Anticommutation bounds for the Ising–Dzyaloshinskii–Moriya model on a 9-site fragment of the face-centred cubic lattice

With Pauli matrices X, Y, Z on 9 sites, H is the sum of
−3ZᵢZⱼ + XᵢYⱼ − YᵢXⱼ on i–j = 1–2, 1–4, 1–5, 2–5, 3–4, 3–6, 4–5, 4–6, 6–7, 6–8, 7–8, 7–9, 8–9
Bound its lowest eigenvalue E₀.

Bounds, including those on the stars' eigenvalues, are rounded outwards (lower ones down, upper ones up). Percentages come from the printed bounds.

The 39 terms alone give E₀ ≥ −13×3 − 26×1 = −65. If strings P anticommute in pairs, (Σ cP)² = Σ c². Split H into such groups, and add up their minima:
  −3Z₁Z₂ + X₁Y₅ − Y₂X₅ ≥ −√11
  X₁Y₂ − 3Z₁Z₅ + X₂Y₅ ≥ −√11
  −Y₁X₂ ≥ −1
  −3Z₁Z₄ + X₃Y₄ + X₄Y₆ ≥ −√11
  X₁Y₄ − Y₃X₄ − 3Z₄Z₅ ≥ −√11
  −Y₁X₄ − 3Z₃Z₄ − Y₄X₅ ≥ −√11
  −Y₁X₅ − 3Z₂Z₅ + X₄Y₅ ≥ −√11
  −3Z₃Z₆ − Y₆X₇ + X₆Y₈ ≥ −√11
  X₃Y₆ − Y₄X₆ − 3Z₆Z₇ ≥ −√11
  −Y₃X₆ − 3Z₄Z₆ − Y₆X₈ ≥ −√11
  X₆Y₇ − 3Z₆Z₈ + X₇Y₈ ≥ −√11
  −3Z₇Z₈ − Y₇X₉ + X₈Y₉ ≥ −√11
  −Y₇X₈ + X₇Y₉ − 3Z₈Z₉ ≥ −√11
  −3Z₇Z₉ − Y₈X₉ ≥ −√10
So E₀ ≥ −12×√11 − 1 − √10 ≥ −43.962.

Halving some terms between two groups does better:
  −1.5Z₁Z₂ + 0.5X₁Y₅ − 0.5Y₂X₅ ≥ −√2.75
  −1.5Z₁Z₂ − 0.5Y₁X₅ + 0.5X₂Y₅ ≥ −√2.75
  0.5X₁Y₂ − 1.5Z₁Z₅ + 0.5X₂Y₅ ≥ −√2.75
  0.5X₁Y₂ − 0.5Y₁X₅ − 1.5Z₂Z₅ ≥ −√2.75
  −0.5Y₁X₂ − 1.5Z₁Z₅ − 0.5Y₂X₅ ≥ −√2.75
  −0.5Y₁X₂ + 0.5X₁Y₅ − 1.5Z₂Z₅ ≥ −√2.75
  −3Z₁Z₄ + X₃Y₄ + X₄Y₅ ≥ −√11
  X₁Y₄ − 3Z₄Z₅ + X₄Y₆ ≥ −√11
  −Y₁X₄ − 3Z₃Z₄ − Y₄X₅ ≥ −√11
  −Y₃X₄ − 3Z₃Z₆ − Y₄X₆ ≥ −√11
  X₃Y₆ + X₆Y₇ − 3Z₆Z₈ ≥ −√11
  −Y₃X₆ − 3Z₆Z₇ − Y₆X₈ ≥ −√11
  −3Z₄Z₆ − Y₆X₇ + X₆Y₈ ≥ −√11
  −1.5Z₇Z₈ + 0.5X₇Y₉ − 0.5Y₈X₉ ≥ −√2.75
  −1.5Z₇Z₈ − 0.5Y₇X₉ + 0.5X₈Y₉ ≥ −√2.75
  0.5X₇Y₈ − 1.5Z₇Z₉ + 0.5X₈Y₉ ≥ −√2.75
  0.5X₇Y₈ − 0.5Y₇X₉ − 1.5Z₈Z₉ ≥ −√2.75
  −0.5Y₇X₈ − 1.5Z₇Z₉ − 0.5Y₈X₉ ≥ −√2.75
  −0.5Y₇X₈ + 0.5X₇Y₉ − 1.5Z₈Z₉ ≥ −√2.75
So E₀ ≥ −12×√2.75 − 7×√11 ≥ −43.117.

Or split H into stars, each with half of each of one site's bonds. Their lowest eigenvalues are at least −4.501 for {1,5,7,8}, −3.001 for {2,3,9} and −6.001 for {4,6}, so E₀ ≥ −39.009.

From above, take a stabilizer state with Z₁Z₂ = Z₁Z₄ = Z₁Z₅ = Z₃Z₄ = Z₃Z₆ = Z₆Z₇ = Z₆Z₈ = Z₇Z₉ = +1. Then Z₂Z₅ = Z₁Z₂·Z₁Z₅ = +1, Z₄Z₅ = Z₁Z₄·Z₁Z₅ = +1, Z₄Z₆ = Z₃Z₄·Z₃Z₆ = +1, Z₇Z₈ = Z₆Z₇·Z₆Z₈ = +1 and Z₈Z₉ = Z₆Z₇·Z₆Z₈·Z₇Z₉ = +1. The other 26 terms average 0, as each anticommutes with one of these (X₁Y₂ with Z₁Z₄, Y₁X₂ with Z₁Z₄, X₁Y₄ with Z₁Z₂, Y₁X₄ with Z₁Z₂, X₁Y₅ with Z₁Z₂, Y₁X₅ with Z₁Z₂, X₂Y₅ with Z₁Z₂, Y₂X₅ with Z₁Z₂, …). So E₀ ≤ −13×3 = −39.

Diagonalization certifies −39.00001 ≤ E₀ ≤ −38.99999. Relative to that upper bound, the groups are 11% off, the stars 0.023% and the stabilizer state <0.001%. A moment bound minimizes ⟨H⟩ requiring only ⟨O†O⟩ ≥ 0, for O in the span of 1 and:
  the 27 single Paulis (180 moments after symmetry): E₀ ≥ −61.811, 58% off
  the 39 terms, knowing only which anticommute (Lovász): E₀ ≥ −42.754, 9.6% off
  the terms, with their true products (548 moments, 0.1 s): E₀ ≥ −39.0001, <0.001% off
  + all strings on a site or bond (2189 moments, 2 s): E₀ ≥ −39.0001, <0.001% off

Uncertified means of each type of term:
term | Lovász | last relaxation | a ground state
ZZ | 0.912 | 1.000 | 1.000
XY | −0.276 | 0.000 | 0.000
YX | 0.276 | 0.000 | 0.000